Sharing out the kinetic energy in HeH₂³⁺ as a bent triatomic

Nuclei 1–3, of charges 1, 2, 1, are fixed in the xy plane with R₁₂ = 1.5, R₂₃ = 1.5 and an angle of 120° at 2, which the x axis bisects. An electron in ℝ³, at distances r₁, r₂, r₃ from them, has H = −½Δ − 1/r₁ − 2/r₂ − 1/r₃ in atomic units. How well do fragments of fewer than 3 nuclei bound its ground energy E from below?

Bounds are rounded outwards (lower ones down, upper ones up). Gaps, and the percentages of them closed, come from the printed bounds.

The point group C₂v makes the sites within {1,3} equivalent. The distances are
site | to 1 | to 2 | to 3
1 | 0 | 1.5 | 2.60
2 | 1.5 | 0 | 1.5

If H is an average of Hamiltonians with charges on fewer sites, E is at least the average of their ground energies, since H's ground state is a trial state for each of these fragments. If each fragment's weight is shared among its images under C₂v, it's enough to match the total charges 2 on {1,3} and 2 on {2}. Single atoms do best with charge 4 each and the weights 1/2 and 1/2, which gives E ≥ −8. For more sites, a search with linear programs picks weights, and charges in steps of 0.25. Pairs are certified in spheroidal coordinates.

With nearest-neighbour pairs:
−½Δ − 2/r₁ − 2/r₂ (sites 1.5 apart) ≥ −3.644, weight 1
Its images average to H, so E ≥ −3.644.

With all pairs allowed, the search finds nothing better than −3.644.

All 3 nuclei together, with 16 Sturmian shells each, give −3.3594 ≤ E ≤ −3.3532 in 2.7 s. Gaps are measured from −3.3532.
fragments | site sets tried | lower | gap/(−E) | previous gap closed | added time
atoms | 2 | −8 | 139% | – | –
nearest-neighbour pairs | 1 | −3.644 | 8.7% | 94% | 70 ms
all pairs | 2 | −3.644 | 8.7% | 0% | 50 ms

By weight, the chosen pairs are 1.50 apart, against 1.87 over all 3 pairs. Searching again without one pair and its equivalents takes −3.644 to −4.894 for {1,2}. The pair bound lets each fragment choose its own state, with these uncertified moments:
state | ⟨−½Δ⟩ | ⟨1/r⟩ at 1,3 | ⟨1/r⟩ at 2
{1,2}, charges 2, 2 | 1.90 | 1.39 | 1.39
all 3 | 2.0 | 0.701 | 1.98

The nuclei repel by at least 3.051, so the −3.644 from nearest-neighbour pairs, unlike the atoms' bound, puts this geometry above −2, the energy of He⁺ and 2 distant bare nuclei.